Stability against breakup of charges (−1, +2, +2, −1, −1) of masses (5, 2, 1, 1, 1) in a plane

Five point charges move in a continuous plane, with H = Σ pᵢ²/2mᵢ + Σᵢ<ⱼ qᵢqⱼ/rᵢⱼ and ħ = 1. Particles 1 to 5 have charges −1, +2, +2, −1, −1 and masses 5, 2, 1, 1, 1. E is the bottom of the spectrum, at zero total momentum, with identical particles symmetric in space. Labels such as 12 name groups of particles. Is there a bound state, and by how much?

All bounds are rounded outwards (lower ones down, upper ones up), with T and the required −V rounded up. Percentages come from the printed numbers and, except the first trial function's, are rounded down.

By the HVZ theorem the continuum starts at the lowest breakup into two fragments. A trial energy proves binding only against lower bounds on those. A fragment with no attraction counts as 0, and a pair with attraction −g/r and ν = 1/mᵢ + 1/mⱼ has −2g²/ν. Triples are bounded below by a verified local energy (Barta) or by their pairs, and quadruples by a splitting into triples. Upper bounds come from Gaussians or from their own breakups. Rounded outwards:
12: g = 2, ν = 0.7, energy [−11.4286, −11.4285]
13: g = 2, ν = 1.2, energy [−6.6667, −6.6666]
24, 25: g = 2, ν = 1.5, energy [−5.3334, −5.3333]
34, 35: g = 2, ν = 2, energy −4
123: [−11.4488, −11.4285], not shown to be below its pair 12
124, 125: [−13.4690, −13.4057], at least 17% below its pair 12
134, 135: [−8.4912, −8.4541], at least 26% below its pair 13
234, 235: [−5.3430, −5.3333], not shown to be below its pair 24
245: [−7.9730, −7.9380], at least 48% below its pair 24
345: [−6.0567, −6.0335], at least 50% below its pair 34
1234, 1235: [−16.2778, −15.4285]
1245: [−14.1767, −13.6848]
1345: [−9.3220, −8.7346]
2345: [−10.5987, −9.3333]

The breakups, up to symmetry, are:
fragments | their charges | energy
345 + 12 | 0, +1 | [−17.4853, −17.4620]
124 + 35 | 0, +1 | [−17.4690, −17.4057]
1234 + 5 | +2, −1 | [−16.2778, −15.4285]
245 + 13 | 0, +1 | [−14.6397, −14.6046]
134 + 25 | 0, +1 | [−13.8246, −13.7874]
1245 + 3 | −1, +2 | [−14.1767, −13.6848]
123 + 45 | +3, −2 | [−11.4488, −11.4285]
2345 + 1 | +2, −1 | [−10.5987, −9.3333]
1345 + 2 | −1, +2 | [−9.3220, −8.7346]
234 + 15 | +3, −2 | [−5.3430, −5.3333]
145 + 23 | −3, +4 | 0
The threshold is in [−17.4853, −17.4620].

A first trial function is exp(−Σ aᵢⱼrᵢⱼ²), with a₁₂ = 13, a₁₃ = 0.029, a₂₄ = a₂₅ = 0.019, a₃₄ = a₃₅ = 1.1 and the rest zero. Its kinetic energy is Σaν ≈ (13 × 0.7 + 0.029 × 1.2 + 2 × 0.019 × 1.5 + 2 × 1.1 × 2) ≈ 13.59. Each ⟨1/r⟩ is √(2π/Ω), where Ω is the pair's resistance in a network of conductances aᵢⱼ: Ω₁₂ = 0.07683, Ω₁₃ = 15.09, Ω₁₄ = Ω₁₅ = 15.48, Ω₂₃ = 15.09, Ω₂₄ = Ω₂₅ = 15.47, Ω₃₄ = Ω₃₅ = 0.8980, Ω₄₅ = 1.787. The potential energy is −2 × 9.043 − 2 × 0.6453 + 2 × 0.6371 + 4 × 0.6453 − 4 × 0.6373 − 4 × 2.645 + 1.875 ≈ −26.78. The total, about −13.19, is 25% short of −17.4853.

Sums of such Gaussians, symmetrized and with every aᵢⱼ locally optimized as a random search adds terms, under a growing cap on their widths, give in ball arithmetic the upper bounds U. Margins are relative, and rounded down.
Gaussians | U | margin below −17.4853 | below −17.4620 (no proof) | seconds
1 | −13.95 | −20.3% | −20.2% | 0.06
4 | −16.94 | −3.12% | −2.99% | 0.3
12 | −18.00 | 2.94% | 3.08% | 0.7
35 | −18.4896 | 5.74% | 5.88% | 1.8
100 | −18.5976 | 6.36% | 6.50% | 5.1
300 | −18.6186 | 6.48% | 6.62% | 28

U first passes −17.4853 with 12 Gaussians. The system is bound, by at least 1.13. A separate splitting of H into triples gives E ≥ −24.116, so the binding energy is at most 6.66.

In the last trial state (⟨1/r⟩ is rounded so as to raise the energy, and ⟨r⟩ is uncertified):
pairs | qᵢqⱼ | ⟨1/r⟩ | ⟨r⟩ | ⟨r⟩ of the pair alone
12 | −2 | 10.350 | 0.205 | 0.175
13 | −2 | 2.7468 | 0.690 | 0.300
14, 15 | +1 | 2.8241 | 0.615 | –
23 | +4 | 2.0141 | 0.732 | –
24, 25 | −2 | 3.3255 | 0.608 | 0.375
34, 35 | −2 | 3.4114 | 0.586 | 0.500
45 | +1 | 2.2010 | 0.736 | –
Its potential energy is thus V ≤ −37.235, and its kinetic energy is found to be T ≤ 14.777/m₁ + 15.286/m₂ + 3.0766/m₃ + 2.4721/m₄ + 2.4721/m₅. For other masses the same state, best dilated, gives E ≤ −V²/(4T). That proves binding if it's below each breakup whose fragments don't have opposite charges, since a 1/r tail binds any that do. For a fragment of three or more, lighter particles keep the lower bound, and ones f times as heavy at worst multiply it by f. For example:
change | T | E ≤ | those breakups ≥ | verdict
m₁ × 0.8 | 19.359 | −17.904 | −17.469 (124 + 35) | bound
m₁ × 1.25 | 18.029 | −19.225 | −20.837 (124 + 35) | undecided
m₂ × 0.8 | 20.530 | −16.883 | −17.469 (124 + 35) | undecided
m₂ × 1.25 | 17.091 | −20.280 | −20.837 (124 + 35) | undecided
m₃ × 0.8 | 19.389 | −17.876 | −17.486 (12 + 345) | bound
m₃ × 1.25 | 18.004 | −19.251 | −19.000 (12 + 345) | bound
m₄ × 0.8 | 19.238 | −18.017 | −17.486 (12 + 345) | bound
m₄ × 1.25 | 18.125 | −19.123 | −20.837 (124 + 35) | undecided
m₄ and m₅ × 0.8 | 19.856 | −17.456 | −17.486 (12 + 345) | undecided
m₄ and m₅ × 1.25 | 17.631 | −19.659 | −21.281 (124 + 35) | undecided
At the original masses it's enough that −V ≥ 36.088 > √(4 × 18.620 × 17.4853). The repulsions add up to at most 15.91 and can only raise thresholds, so they could all be 7.2% stronger.